Frustration among ten commuting Pauli strings on five qubits

Each site has a spin ½ with Pauli matrices X, Y, Z, and a string is a product of these. Using the relations among its commuting terms, find the lowest eigenvalue E₀ of
  (a) H = 2X₁X₂ + 2Z₄Z₅ + 3Z₁Y₂Y₃ − 2X₁Z₃Z₄ − X₁Z₃Z₅ − 2Y₃Y₄X₅ + 2Y₃X₄Y₅ − Z₁Y₂Y₄X₅ − 2Y₁Z₂Y₄X₅ + X₁X₃Y₄Y₅
  (b) H = −5Y₁Z₂ + 4Z₄Y₅ + 3Z₁X₂Y₃ + 5Z₂Z₃Y₅ + 4Y₃Y₄X₅ + 5Z₁Y₂X₃Z₄ − 5Z₁X₂X₄Z₅ − 4Y₁X₃X₄X₅ − 5Y₁X₃Y₄Z₅ − 2Z₂X₃X₄X₅
  (c) H = Z₁Z₂ − 3X₄X₅ − Y₁X₂Y₃ + 3X₁Y₂Y₃ − 2Z₁Z₃X₄ − 2Z₁Z₃X₅ + 3Z₂Z₃X₅ − X₁Y₂Z₄Y₅ − 2Z₁X₃Y₄Y₅ − 2Z₂X₃Y₄Y₅
  (d) H = 3Z₁Z₂ + 3Z₄Z₅ − 5X₁Y₂X₃ + 4Y₁X₂X₃ − 2Z₁Y₃Z₅ − 3Z₂Y₃Z₅ + 4X₃X₄Y₅ + 2X₁Y₂Y₄X₅ − 3Y₁X₂X₄Y₅ − 4Z₁Z₂Z₄Z₅

(a) Give each string the sign that H favours: g₁ = −X₁X₂, g₂ = −Z₄Z₅, g₃ = −Z₁Y₂Y₃, g₄ = X₁Z₃Z₄, g₅ = X₁Z₃Z₅, g₆ = Y₃Y₄X₅, g₇ = −Y₃X₄Y₅, g₈ = Z₁Y₂Y₄X₅, g₉ = Y₁Z₂Y₄X₅, g₁₀ = −X₁X₃Y₄Y₅. With the projectors uₖ = (1 − gₖ)/2,
  H = −18 + 4u₁ + 4u₂ + 6u₃ + 4u₄ + 2u₅ + 4u₆ + 4u₇ + 2u₈ + 4u₉ + 2u₁₀.

Where a product is −1, at least one factor is −1. Among the frustrated products are
  g₁g₈g₉ = (−Y₁Z₂Y₄X₅)(Y₁Z₂Y₄X₅) = −1, so u₁ + u₈ + u₉ ≥ 1
  g₂g₄g₅ = (−X₁Z₃Z₅)(X₁Z₃Z₅) = −1, so u₂ + u₄ + u₅ ≥ 1
With weights 2 and 2 they add up to 2u₁ + 2u₂ + 2u₄ + 2u₅ + 2u₈ + 2u₉ ≥ 4. No coefficient exceeds H's, so E₀ ≥ −18 + 4 = −14.

The strings g₁, g₂, g₃, g₄ and g₆ are independent, so some state has g₁ = g₂ = g₃ = g₄ = g₆ = 1. In it
  g₅ = −g₂g₄ = −1
  g₇ = g₂g₆ = 1
  g₈ = −g₃g₆ = −1
  g₉ = g₁g₃g₆ = 1
  g₁₀ = g₂g₄g₆ = 1
It pays for g₅ and g₈, and has energy −18 + 2 + 2 = −14. The bounds meet, so E₀ = −14.

(b) Let g₁ = Y₁Z₂, g₂ = −Z₄Y₅, g₃ = −Z₁X₂Y₃, g₄ = −Z₂Z₃Y₅, g₅ = −Y₃Y₄X₅, g₆ = −Z₁Y₂X₃Z₄, g₇ = Z₁X₂X₄Z₅, g₈ = Y₁X₃X₄X₅, g₉ = Y₁X₃Y₄Z₅, g₁₀ = Z₂X₃X₄X₅. Then
  H = −42 + 10u₁ + 8u₂ + 6u₃ + 10u₄ + 8u₅ + 10u₆ + 10u₇ + 8u₈ + 10u₉ + 4u₁₀.

Among the frustrated products are
  g₂g₈g₉ = (−Y₁X₃Y₄Z₅)(Y₁X₃Y₄Z₅) = −1, so u₂ + u₈ + u₉ ≥ 1
  g₁g₄g₅g₉ = (−Y₁Z₃Y₅)(−Y₃Y₄X₅)(Y₁X₃Y₄Z₅) = (−Y₁X₃Y₄Z₅)(Y₁X₃Y₄Z₅) = −1, so u₁ + u₄ + u₅ + u₉ ≥ 1
With weights 8 and 2 they add up to 2u₁ + 8u₂ + 2u₄ + 2u₅ + 8u₈ + 10u₉ ≥ 10, so E₀ ≥ −42 + 10 = −32.

The strings g₁, g₂, g₃, g₄ and g₅ are independent, so some state has g₁ = g₂ = g₃ = g₄ = g₅ = 1. In it
  g₆ = g₂g₃g₄ = 1
  g₇ = g₂g₃g₅ = 1
  g₈ = g₁g₂g₄g₅ = 1
  g₉ = −g₁g₄g₅ = −1
  g₁₀ = g₂g₄g₅ = 1
It pays for g₉, and has energy −42 + 10 = −32. The bounds meet, so E₀ = −32.

(c) Let g₁ = −Z₁Z₂, g₂ = X₄X₅, g₃ = Y₁X₂Y₃, g₄ = −X₁Y₂Y₃, g₅ = Z₁Z₃X₄, g₆ = Z₁Z₃X₅, g₇ = −Z₂Z₃X₅, g₈ = X₁Y₂Z₄Y₅, g₉ = Z₁X₃Y₄Y₅, g₁₀ = Z₂X₃Y₄Y₅. Then
  H = −20 + 2u₁ + 6u₂ + 2u₃ + 6u₄ + 4u₅ + 4u₆ + 6u₇ + 2u₈ + 4u₉ + 4u₁₀.

Among the frustrated products are
  g₁g₉g₁₀ = (−Z₂X₃Y₄Y₅)(Z₂X₃Y₄Y₅) = −1, so u₁ + u₉ + u₁₀ ≥ 1
  g₃g₅g₈g₁₀ = (−X₁X₂X₃X₄)(X₁Y₂Z₄Y₅)(Z₂X₃Y₄Y₅) = (−Z₂X₃Y₄Y₅)(Z₂X₃Y₄Y₅) = −1, so u₃ + u₅ + u₈ + u₁₀ ≥ 1
With weights 2 and 2 they add up to 2u₁ + 2u₃ + 2u₅ + 2u₈ + 2u₉ + 4u₁₀ ≥ 4, so E₀ ≥ −20 + 4 = −16.

The strings g₁, g₂, g₃, g₅ and g₈ are independent, so some state has g₁ = g₂ = g₃ = g₅ = g₈ = 1. In it
  g₄ = g₁g₃ = 1
  g₆ = g₂g₅ = 1
  g₇ = g₁g₂g₅ = 1
  g₉ = g₁g₃g₅g₈ = 1
  g₁₀ = −g₃g₅g₈ = −1
It pays for g₁₀, and has energy −20 + 4 = −16. The bounds meet, so E₀ = −16.

(d) Let g₁ = −Z₁Z₂, g₂ = −Z₄Z₅, g₃ = X₁Y₂X₃, g₄ = −Y₁X₂X₃, g₅ = Z₁Y₃Z₅, g₆ = Z₂Y₃Z₅, g₇ = −X₃X₄Y₅, g₈ = −X₁Y₂Y₄X₅, g₉ = Y₁X₂X₄Y₅, g₁₀ = Z₁Z₂Z₄Z₅. Then
  H = −33 + 6u₁ + 6u₂ + 10u₃ + 8u₄ + 4u₅ + 6u₆ + 8u₇ + 4u₈ + 6u₉ + 8u₁₀.

Among the frustrated products are
  g₁g₅g₆ = (−Z₂Y₃Z₅)(Z₂Y₃Z₅) = −1, so u₁ + u₅ + u₆ ≥ 1
  g₈g₉g₁₀ = (−Z₁Z₂Z₄Z₅)(Z₁Z₂Z₄Z₅) = −1, so u₈ + u₉ + u₁₀ ≥ 1
With weights 4 and 4 they add up to 4u₁ + 4u₅ + 4u₆ + 4u₈ + 4u₉ + 4u₁₀ ≥ 8, so E₀ ≥ −33 + 8 = −25.

The strings g₁, g₂, g₃, g₅ and g₇ are independent, so some state has g₁ = g₂ = g₃ = g₇ = 1, g₅ = −1. In it
  g₄ = g₁g₃ = 1
  g₆ = −g₁g₅ = 1
  g₈ = −g₂g₃g₇ = −1
  g₉ = g₁g₃g₇ = 1
  g₁₀ = g₁g₂ = 1
It pays for g₅ and g₈, and has energy −33 + 4 + 4 = −25. The bounds meet, so E₀ = −25.